Quantum bond vibrations in a C₁₁H₁₁⁻ skeleton with one five-membered ring

In a Su–Schrieffer–Heeger model without Coulomb terms, 12 π electrons in all, each of spin ½, move on 11 carbon atoms, bonded along 1–2–3–4–5–6–7–8–9–5, 8–10–11. The one-electron matrix h has −t on each of the 11 bonds, and each t is the coordinate of its own untruncated oscillator, with the potential (t − 1)²/κ and the quantum ω. In units of an unstrained bond's hopping, κ = 1 and ω = 0.05. Enclose the ground energy E, counted from the free oscillators' zero-point energy.

Bounds are rounded outwards (lower ones down, upper ones up), and both terms of a bond's energy are rounded so as to lower it. The tables' gaps come from the printed numbers.

At t = 1, det(x + h) = x¹¹ − 11x⁹ + 42x⁷ − 2x⁶ − 67x⁵ + 8x⁴ + 42x³ − 8x² − 8x + 2. The occupied Hückel levels are −2.257, −1.707, −1.323, −0.848, −0.527, −0.278, which give −13.880. A Lewis structure that doubles 2–3, 4–5, 6–7, 8–9, 10–11, at t = 2, gives E ≤ −5·3 = −15.

At any geometry the electrons' energy is at least −tr|X| + μ, with X = h − μ, and tr|X| ≤ tr(A + XA⁻¹X)/2 for every matrix A > 0. That is quadratic in the t's, so H lies above a set of softened harmonic oscillators. For μ = 0 and a diagonal A, each atom adds −A/2. A bond gains −ct², with c the mean of 1/A on its two atoms, and its ground energy is −c/(1 − κc) + (ω/2)(√(1 − κc) − 1).
A = 2.4, as in McClelland's bound, gives E ≥ −11·1.2 − 11(0.7143 + 0.006) = −21.1233. Better, take A = 1.9 on the two atoms with one bond, 2.4 on the seven atoms with two bonds and 2.8 on the two atoms with three bonds:
two bonds of type 1–2: c = 215/456, 1 − κc = 241/456, energy −0.8922 − 0.0069
three bonds of type 2–2: c = 5/12, 1 − κc = 7/12, energy −0.7143 − 0.006
six bonds of type 2–3: c = 65/168, 1 − κc = 103/168, energy −0.6311 − 0.0055
So E ≥ −(2·1.9 + 7·2.4 + 2·2.8)/2 − 2·0.8991 − 3·0.7203 − 6·0.6366 = −20.8787.

From above, relaxing the bonds to t = 1 + κp, with p the bond order, moves the levels to −3.57, −2.78, −2.21, −1.56, −0.99, −0.61, at an elastic cost of 4.810. From the unrounded levels, that determinant gives E ≤ −18.610, and mixing in states with one phonon and one electron–hole pair gives E ≤ −18.630 (30 ms). The unrounded levels' HOMO–LUMO gap goes from 0.871 to 1.873. The tables give upper minus lower bound relative to the upper bound's gain over Hückel, here 4.750. The choice A = |X|, with μ at the Fermi level, makes the inequality exact at one geometry. At the relaxed one its diagonal is 1.81, 2.28, 2.13, 2.13, 2.46, 2.15, 2.15, 2.45, 2.08, 2.26, 1.84. The first two rows are worked above, and each later bound is a separate certificate with a full matrix A.
A | E ≥ | gap
a number | −21.1233 | 52%
by number of bonds | −20.8787 | 47%
|X| with every t ≈ 1.63 | −20.537 | 40%
|X| at the relaxed geometry | −18.705 | 1.6%
optimized (0.1 s) | −18.705 | 1.6%

At the relaxed geometry the comparison potential touches the true one and is convex, so for classical nuclei that geometry is the global minimum (to 10⁻⁶ in energy). The optimized A leaves frequencies of 0.50, 0.57, 0.59, 0.60, 0.62, 0.66, 0.70, 0.72, 0.75, 0.77, 0.79 times ω. Against the determinant it loses 0.095, 0.52% of that in the potential's minimum and 99.48% in zero-point energy, while the phonon admixture gains 0.020. Uncertified:
bonds | Hückel p | relaxed t | mean t in the lower bound
1–2 | 0.87 | 1.93 | 1.92
2–3 | 0.49 | 1.36 | 1.36
3–4 | 0.78 | 1.87 | 1.86
4–5 | 0.46 | 1.37 | 1.38
5–6 | 0.55 | 1.57 | 1.57
5–9 | 0.59 | 1.61 | 1.61
6–7 | 0.70 | 1.70 | 1.70
7–8 | 0.56 | 1.58 | 1.57
8–9 | 0.61 | 1.63 | 1.63
8–10 | 0.43 | 1.34 | 1.34
10–11 | 0.90 | 1.94 | 1.93

one change | range of relaxed t | E ≥, relaxed A | E ≥, optimized A | E ≤ | gap
ω = 0.03 | as above | −18.668 | −18.667 | −18.622 | 0.95%
ω = 0.3 | as above | −19.177 | −19.158 | −18.718 | 9.1%
ω = 0.5 | as above | −19.554 | −19.507 | −18.779 | 15%
ω = 1 | as above | −20.497 | −20.334 | −18.904 | 28%
κ = 0.1 | 1.04 to 1.09 | −14.359 | −14.359 | −14.348 | 2.4%
κ = 0.2 | 1.08 to 1.18 | −14.838 | −14.838 | −14.818 | 2.1%
κ = 0.3 | 1.12 to 1.27 | −15.318 | −15.318 | −15.289 | 2.1%
κ = 1.2 | 1.39 to 2.13 | −19.682 | −19.681 | −19.596 | 1.5%
κ = 1.5 | 1.45 to 2.43 | −21.154 | −21.152 | −21.054 | 1.4%